Building a superpotential for a spiked oscillator, one function at a time

In the continuum in three dimensions, H = −∇² + V(r) (ħ = 1, mass ½), with V(r) = r² + 10/r^(3/2). Bound the lowest level E with ℓ = 3 and with ℓ = 6 by factorizing H. Errors are relative to the kinetic energy.

Bounds are rounded outwards (lower ones down, upper ones up). Errors come from the printed numbers, unless stated otherwise.

For ℓ = 3 and any φ(r), let A = d/dr − 4/r + φ. On reduced radial functions H = A†A + L, where L = V + φ′ + 8φ/r − φ², so E ≥ inf L (Barta), as A†A ≥ 0. If the solution of Au = 0 has a finite norm and energy, it gives the upper bound ⟨L⟩. Maximizing inf L is a convex problem. Of 33 candidate terms, each step adds the one that does best and can be rounded and proved in interval arithmetic, with near ties going to the shorter formula. A few of the others, picked by rank, are compared with it, using unrounded and uncertified optima. The tables give each step's bounds, L at a few radii, and the time to round and prove the lower bound. Errors are measured from the middle of the node count's interval.

1. Alone, r leaves an error of 12%. Using r/√(100 + r²) instead would make it 1.1 times as large, and using r/(100 + r²) instead would make it 1.2 times as large. With φ = 0.8r, L = 10/r^(3/2) + 7.2 + 0.36r² ≥ 11.96, tightest at r ≈ 2.4. Here u = r⁴ exp(−0.4r²).
2. Adding 1/(0.5 + r) removes 99% of the error. That gain would be 99% as large with e^(−0.5r), 54% with a constant and 7.2% with 1/r^(3/4). With φ = 0.992r − 1.545/(0.5 + r), L = 10/r^(3/2) + 8.928 + 0.015936r² − 12.36/(r(0.5 + r)) + 3.06528r/(0.5 + r) − 0.842025/(0.5 + r)² ≥ 12.3701, tightest at r ≈ 2.4. Here u = r⁴ (0.5 + r)^(1.545) exp(−0.496r²).
3. Adding r e^(−0.5r) removes 92% of the error. That gain would be 96% as large with 1/(5 + r), 74% with a constant and 31% with 1/r^(3/4). With φ = 0.9975r − 1.516/(0.5 + r) − 0.03066r e^(−0.5r), L = 10/r^(3/2) + 8.9775 + 0.00499375r² − 12.128/(r(0.5 + r)) + 3.02442r/(0.5 + r) − 0.27594e^(−0.5r) + 0.01533r e^(−0.5r) + 0.0611667r²e^(−0.5r) − 0.782256/(0.5 + r)² − 0.09296112r e^(−0.5r)/(0.5 + r) − 0.0009400356r²e^(−r) ≥ 12.37366, tightest at r ≈ 1.8 and 2.7.
4. Adding r/√(0.25 + r²) removes 68% of the error. That gain would be 99% as large with r/(0.25 + r²). With φ = 0.98r − 1.60446/(0.5 + r) − 0.1114r e^(−0.5r) + 0.133545r/√(0.25 + r²), φ′ = 0.98 + 6.41784/(1 + 2r)² + 0.0557(r − 2)e^(−0.5r) + 0.26709/(1 + 4r²)^(3/2) and L ≥ 12.373858, tightest at r ≈ 1.4, 2.1 and 2.9.

A validated node count gives 12.37395058 < E < 12.37395059, with a kinetic energy near 3.53.
step | lower | error | upper | error | L(1) | L(1.8) | L(2.3) | L(2.9) | L(4) | time
1 | 11.96 | 12% | 12.442 | 1.9% | 17.56 | 12.51 | 11.97 | 12.25 | 14.21 | 5 ms
2 | 12.3701 | 0.11% | 12.3739572 | 0.00019% | 12.3732 | 12.3747 | 12.3704 | 12.3750 | 12.4294 | 20 ms
3 | 12.37366 | 0.0082% | 12.37395123 | 0.000018% | 12.4069 | 12.37366 | 12.37370 | 12.37369 | 12.37531 | 50 ms
4 | 12.373858 | 0.0026% | 12.373950676 | 2.6×10⁻⁶% | 12.37968 | 12.373890 | 12.373871 | 12.373859 | 12.37811 | 90 ms

Refitting without one term multiplies the final unrounded error by 4000 (r), 1900 (1/(0.5 + r)), 11 (r e^(−0.5r)) and 3.1 (r/√(0.25 + r²)). At step 4 the dual optimum (uncertified), the lowest-energy distribution that these terms can't rule out, puts probabilities 0.07, 0.56 and 0.37 at r ≈ 1.36, 2.08 and 2.97. Its ⟨r⟩ ≈ 2.36 and ⟨V⟩ ≈ 8.85 compare with the true 2.36 and 8.84.

For ℓ = 6, L = V + φ′ + 14φ/r − φ².

1. Alone, r leaves an error of 2.8%. Using r/√(100 + r²) instead would make it 1.4 times as large, and using r/(100 + r²) instead would make it 1.7 times as large. With φ = 0.9r, L = 10/r^(3/2) + 13.5 + 0.19r² ≥ 17.12, tightest at r ≈ 2.9. Here u = r⁷ exp(−0.45r²).
2. Adding 1/(1 + r) removes 98% of the error. That gain would be 99.8% as large with e^(−0.5r). With φ = r − 1.19/(1 + r), L = 10/r^(3/2) + 15 − 16.66/(r(1 + r)) + 2.38r/(1 + r) − 0.2261/(1 + r)² ≥ 17.3065, tightest at r ≈ 2.8. Here u = r⁷ (1 + r)^(1.19) exp(−0.5r²).
3. Adding r/(4 + r²) removes 93% of the error. That gain would be 98% as large with 1/(2 + r). With φ = 0.9995r − 1.278/(1 + r) + 0.1002r/(4 + r²), L = 10/r^(3/2) + 14.9925 + 0.00099975r² − 17.892/(r(1 + r)) + 2.554722r/(1 + r) + 1.503/(4 + r²) − 0.2002998r²/(4 + r²) − 0.355284/(1 + r)² + 0.2561112r/((1 + r)(4 + r²)) − 0.21044004r²/(4 + r²)² ≥ 17.30931, tightest at r ≈ 2.2 and 3.2.

A validated node count gives 17.30953504 < E < 17.30953505, with a kinetic energy near 6.72.
step | lower | error | upper | error | L(2) | L(2.3) | L(2.8) | L(3.4) | L(4) | time
1 | 17.12 | 2.8% | 17.321 | 0.17% | 17.80 | 17.37 | 17.12 | 17.29 | 17.79 | 5 ms
2 | 17.3065 | 0.045% | 17.3095415 | 0.000096% | 17.3204 | 17.3099 | 17.3066 | 17.3089 | 17.3120 | 20 ms
3 | 17.30931 | 0.0033% | 17.30953520 | 2.3×10⁻⁶% | 17.30962 | 17.30933 | 17.30940 | 17.30935 | 17.31020 | 50 ms

At step 3 the dual optimum (uncertified), the lowest-energy distribution that these terms can't rule out, puts probabilities 0.39 and 0.61 at r ≈ 2.24 and 3.24. Its ⟨r⟩ ≈ 2.85 and ⟨V⟩ ≈ 10.6 compare with the true 2.85 and 10.6.

These factorizations alone put the excitation energy between 4.93535 and 4.93568.